Sharing the kinetic energy among the terms of the potential 0.25√r + 0.5r + r²

In the continuum in three dimensions, H = −∇² + V(r) (ħ = 1, mass ½), with V(r) = 0.25√r + 0.5r + r². Bound the lowest level E for ℓ = 0, ℓ = 4 and ℓ = 6 by splitting H into three one-term problems. Errors, in brackets, are relative to the kinetic energy.

Bounds are rounded outwards (lower ones down, upper ones up), and the scaled levels ε are rounded down. Errors come from the printed numbers.

Give each term a share x of T = −∇². The lowest level of a sum is at least the sum of the lowest levels, which by scaling are 0.25^(4/5) x^(1/5) ε for 0.25√r, 0.5^(2/3) x^(1/3) ε for 0.5r and √x ε for r². Each ε is the level for coefficients of unit size. It depends on λ, where the centrifugal term is (λ² − ¼)/r². For r², ε = 2 + 2λ. Validated node counts bound ε from below in the other cases. The best shares make ⟨T⟩ equal in the pieces' own ground states. Next, λ²/r² can have its own shares y, so that a piece's kinetic part is proportional to x(−d²/dr² − 1/(4r²)) + yλ²/r², and its own λ is λ√(y/x). The best y make the pieces agree on ⟨1/r²⟩ too. Moments are uncertified, as is a piece's slack, which is its energy in the true state minus its lowest level. Errors are measured from the middle of the true level's interval.

For ℓ = 0, λ = 0.5, and the true level has 3.803781 < E < 3.803782, ⟨T⟩ ≈ 1.67 and ⟨1/r²⟩ ≈ 2.27. With ε = 1.83339, 2.3381 and 3, equal shares give 0.485 + 1.021 + 1.732, or E ≥ 3.23 (34%), and ⟨T⟩ ≈ 0.291, 1.02 and 2.60. Shares 0.0375, 0.159 and 0.8035 give 0.31363 + 0.79795 + 2.68914, or E ≥ 3.8007 (0.18%), with ⟨T⟩ ≈ 1.67, 1.67 and 1.67, and ⟨1/r²⟩ ≈ 2.55, 2.41 and 2.23. With both kinds of share:
term | x | y | own λ | ε | level | ⟨1/r²⟩ | share of slack
0.25√r | 0.033 | 0.0468 | 0.59544 | 1.88555 | 0.31441 | 2.27 | 33%
0.5r | 0.15 | 0.179 | 0.54620 | 2.38979 | 0.79990 | 2.27 | 51%
r² | 0.817 | 0.7742 | 0.48673 | 2.97345 | 2.68764 | 2.27 | 16%
This sums to E ≥ 3.8019 (0.11%), so y removes 39% of the error. The radial function exp(−½(r/b)²) has ⟨H⟩ ≈ 1.5/b² + 0.259263√b + 0.56419b + 1.5b². At b = 0.947 that is 1.672597 + 0.252299 + 0.534288 + 1.345214, so E ≤ 3.80440 (0.037%). The radial function exp(−½(r/b)^1.9) has ⟨H⟩ ≈ 1.3713882/b² + 0.2645625√b + 0.58855b + 1.642822b². At b = 0.905 that is 1.674416 + 0.251682 + 0.532638 + 1.345512, so E ≤ 3.80425 (0.028%).

For ℓ = 4, λ = 4.5, and the true level has 12.502681 < E < 12.502682, ⟨T⟩ ≈ 5.83 and ⟨1/r²⟩ ≈ 0.236. With ε = 3.21233, 5.79442 and 11, equal shares give 0.851 + 2.531 + 6.351, or E ≥ 9.73 (48%), and ⟨T⟩ ≈ 0.510, 2.53 and 9.53. Shares 0.0159, 0.0953 and 0.8888 give 0.46286 + 1.66733 + 10.37038, or E ≥ 12.5005 (0.037%), with ⟨T⟩ ≈ 5.82, 5.83 and 5.83, and ⟨1/r²⟩ ≈ 0.244, 0.241 and 0.236. With both kinds of share:
term | x | y | own λ | ε | level | ⟨1/r²⟩
0.25√r | 0.011 | 0.0169 | 5.5778 | 3.45938 | 0.463051 | 0.237
0.5r | 0.078 | 0.0992 | 5.0748 | 6.2008 | 1.669011 | 0.236
r² | 0.911 | 0.8839 | 4.4326 | 10.8651 | 10.370338 | 0.236
This sums to E ≥ 12.50240 (0.0048%), so y removes 87% of the error. The radial function r⁴ exp(−½(r/b)²) has ⟨H⟩ ≈ 5.5/b² + 0.376291√b + 1.14629b + 5.5b². At b = 0.971 that is 5.833433 + 0.370795 + 1.113048 + 5.185626, so E ≤ 12.50291 (0.0039%).

For ℓ = 6, λ = 6.5, and the true level has 16.735479 < E < 16.735480, ⟨T⟩ ≈ 7.89 and ⟨1/r²⟩ ≈ 0.162. With ε = 3.65155, 7.1559 and 15, equal shares give 0.967 + 3.126 + 8.660, or E ≥ 12.75 (51%), and ⟨T⟩ ≈ 0.580, 3.13 and 13.0. Shares 0.0128, 0.0831 and 0.9041 give 0.50382 + 1.96718 + 14.26263, or E ≥ 16.7336 (0.024%), with ⟨T⟩ ≈ 7.87, 7.89 and 7.89, and ⟨1/r²⟩ ≈ 0.166, 0.165 and 0.162. With both kinds of share:
term | x | y | own λ | ε | level | ⟨1/r²⟩
0.25√r | 0.0087 | 0.0134 | 8.0669 | 3.94712 | 0.504123 | 0.162
0.5r | 0.067 | 0.0857 | 7.3513 | 7.6969 | 1.969340 | 0.162
r² | 0.9243 | 0.9009 | 6.4172 | 14.8343 | 14.261773 | 0.162
This sums to E ≥ 16.73523 (0.0032%), so y removes 87% of the error. The radial function r⁶ exp(−½(r/b)²) has ⟨H⟩ ≈ 7.5/b² + 0.408526√b + 1.34669b + 7.5b². At b = 0.975 that is 7.889546 + 0.403387 + 1.313023 + 7.129688, so E ≤ 16.73565 (0.0022%).